17 spin-polarized electrons on Haldane's sphere at 2l = 31 with Coulomb repulsion in the n = 2 level

N = 17 spin-polarized electrons share the 32 orbitals of one Landau level on a sphere, a finite shell with l = 31/2. That is one flux quantum below the value 2l = 2 N − 2 of the composite-fermion liquid ν = 1/2 state. With n_m the number of pairs of angular momentum 2l − m (m odd), and Haldane's pseudopotentials V_m as coefficients,
H = 0.4118 n₁ + 0.3714 n₃ + 0.3131 n₅ + 0.2509 n₇ + 0.2197 n₉ + 0.1999 n₁₁ + 0.186 n₁₃ + 0.1758 n₁₅ + 0.168 n₁₇ + 0.162 n₁₉ + 0.1574 n₂₁ + 0.1539 n₂₃ + 0.1513 n₂₅ + 0.1495 n₂₇ + 0.1483 n₂₉ + 0.1479 n₃₁.
These are the rounded values for 1/r (in units of e²/εℓ) in the n = 2 Landau level, with r the chord in magnetic lengths ℓ and radius √(27/2). There is no neutralizing background. Bound the ground-state energy E.

Bounds are rounded outwards (lower ones down, upper ones up), and the certificate's constant down. Gaps come from the printed numbers, and the shares of the excess are rounded to sum to 100%.

The 16 numbers n_m ≥ 0 sum to 136. Spread evenly over the pair states they give 34.271, the mean energy of all 5.7×10⁸ states. The occupations 00111111110000000000111111111000 of the L_z orbitals give E ≤ 33.406. An unrestricted determinant (0.4 s) gives E ≤ 33.379. Gaps to the best upper bound are given as shares of the 0.892 gained below that mean.

Minimizing ⟨H⟩ over mean n_m, under conditions that every state obeys, bounds E from below. The rank-k density multipole has the square G_k = 17 + 2 Σ R_k(m) n_m ≥ 0, where the 6j symbol in R_k(m) = 32(−1)^m{31/2 31/2 31−m; 31/2 31/2 k} makes it a polynomial in x = (31 − m)(32 − m)/511.5 − 1: R₁ = x, R₂ = (1023 x² + 2 x − 341)/680. The 15 holes form h_m = n_m − (1/16) w_m ≥ 0 pairs in a channel of w_m states, so n₁ ≥ 61/16, n₃ ≥ 57/16, n₅ ≥ 53/16 and so on.
With G₁ alone, the minimum 29.050 has n₉ ≈ 94.14 and n₁₁ ≈ 41.86, where R₁ ≈ −0.011, −0.179 and G₁ = 0. Dually, with rounded multipliers, every V_m ≥ 0.2209 + 0.1178 R₁, and Σ R_k n_m ≥ −8.5, so E ≥ 136·0.2209 − 8.5·0.1178 ≥ 29.041.
With G₁ and G₂ alone, the minimum 32.122 has n₁ = 187/24, n₇ ≈ 96.62 and n₃₁ ≈ 31.59, where R₂ ≈ 0.508, −0.456, 1.000 and G₁ = G₂ = 0. Dually, again with rounded multipliers, every V_m ≥ 0.2499 + 0.1611 R₁ + 0.0591 R₂, so E ≥ 136·0.2499 − 8.5·0.2202 ≥ 32.114.
With G₁, …, G₃ alone, the minimum 32.370 has n₁ ≈ 23.52, n₉ ≈ 82.33, n₂₃ ≈ 13.98 and n₂₅ ≈ 16.18, where R₃ ≈ 0.155, 0.011, −0.294, −0.554 and G₁ = G₂ = G₃ = 0.
With G₁, …, G₆ alone, the minimum 32.489 has n₁ ≈ 21.52, n₇ ≈ 30.18, n₉ ≈ 42.75, n₁₇ ≈ 21.81, n₁₉ ≈ 5.69 and n₃₁ ≈ 14.06, where R₆ ≈ −0.456, −0.106, −0.319, 0.213, −0.096, 1.000 and G₁ = G₂ = G₃ = G₅ = G₆ = 0.
Each row gives the bound, and the multipole that its minimum violates most, both from unrounded n_m.
conditions | E ≥ | gap | worst multipole | time
G_k, k ≤ 1 | 29.050 | 485% | G₂ = −115 | <1 ms
G_k, k ≤ 2 | 32.122 | 141% | G₇ = −112 | <1 ms
G_k, k ≤ 3 | 32.370 | 113% | G₆ = −73 | <1 ms
G_k, k ≤ 4 | 32.370 | 113% | G₆ = −73 | <1 ms
G_k, k ≤ 5 | 32.370 | 113% | G₆ = −73 | 1 ms
G_k, k ≤ 6 | 32.489 | 99.8% | G₇ = −66 | 2 ms
G_k, k ≤ 8 | 32.831 | 61% | G₁₉ = −26 | 2 ms
G_k, k ≤ 10 | 32.831 | 61% | G₁₉ = −26 | 3 ms
G_k, k ≤ 12 | 32.858 | 58% | G₁₃ = −21 | 7 ms
G_k, k ≤ 16 | 32.872 | 57% | G₁₈ = −13 | 10 ms
G_k, k ≤ 20 | 32.881 | 56% | G₂₂ = −1.7 | 20 ms
G_k, k ≤ 28 | 32.881 | 56% | all ≥ 0 | 20 ms
all G_k, holes | 32.882 | 56% | all ≥ 0 | 30 ms
Onsager's choice, subtracting the potential's own multipole expansion, gives 31.694 (gap 189%).

A rounded certificate for the full linear program subtracts
0.08675 G₁ + 0.03559 G₂ + 0.0048 G₃ + 0.00801 G₅ + 0.0134 G₆ + 0.01043 G₇ + 0.00371 G₈ + 0.00112 G₁₁ + 0.00149 G₁₂ + 0.00047 G₁₃ + 0.00056 G₁₇ + 0.00124 G₁₈ + 0.00074 G₁₉ + 0.00065 h₁₉ + 0.00038 h₂₇
from H, leaving the constant −2.860041 and pair energies ≥ 0.262800. So E ≥ 136·0.262800 − 2.860041 ≥ 32.880. The best trial state's excess of 0.499 over that sits, by unrounded values, in G₆ (17%), G₂ (16%), G₇ (16%), G₁ (16%), G₅ (10%) and G₃ (7%), with the other 18% in smaller terms. The unrounded certificate, which isn't printed, proves the stronger 32.882.

For cubic O, O†O + OO† has no three-body part, so it constrains the n_m too. Its positivity for O = a†a†a† (T1: 42 blocks up to 5×5, 90 ms) gives 33.045 (gap 37%). Adding O = a†a†a (T2: 46 blocks up to 16×16, 0.3 s) gives 33.146 (gap 26%). In all, 33.146 ≤ E ≤ 33.379, with the lower bound from the run with T2, whose own certificate isn't printed.

The mean n_m for m ≤ 19 at each optimum, and the structure factor from all the unrounded n_m (uncertified):
m | x | spread evenly | linear program | + T1, T2 | best trial
1 | 0.82 | 16.73 | 16.60 | 15.48 | 15.20
3 | 0.59 | 15.63 | 8.15 | 9.96 | 11.89
5 | 0.37 | 14.53 | 4.34 | 11.61 | 13.64
7 | 0.17 | 13.44 | 34.06 | 20.14 | 15.45
9 | −0.01 | 12.34 | 8.08 | 14.88 | 15.17
11 | −0.18 | 11.24 | 16.78 | 14.60 | 13.29
13 | −0.33 | 10.15 | 13.72 | 10.61 | 10.92
15 | −0.47 | 9.05 | 7.22 | 7.84 | 8.60
17 | −0.59 | 7.95 | 2.38 | 5.87 | 6.83
19 | −0.70 | 6.85 | 1.56 | 4.66 | 5.74
G_k/17 for k = 1, …, 12, linear program: 0, 0, 0, 2.66, 0, 0, 0, 0, 1.12, 1.44, 0, 0.
+ T1, T2: 0.002, 0.04, 0.28, 1.76, 0.30, 0.22, 0.25, 0.44, 0.67, 0.70, 0.56, 0.48.
Best trial: 0.05, 0.13, 0.45, 1.23, 0.37, 0.38, 0.45, 0.49, 0.54, 0.57, 0.58, 0.60.

Adding ⟨H⟩ ≤ 33.379 and extremizing each quantity proves that every ground state has 10.60 ≤ ⟨n₁⟩ ≤ 19.28, 7.60 ≤ ⟨n₃⟩ ≤ 20.07, 1.83 ≤ ⟨G₄⟩ ≤ 32.94 and G₁ ≤ 2.91. As L(L + 1) = 255.75 G₁, its angular momentum is L ≤ 53/2, out of a possible 255/2.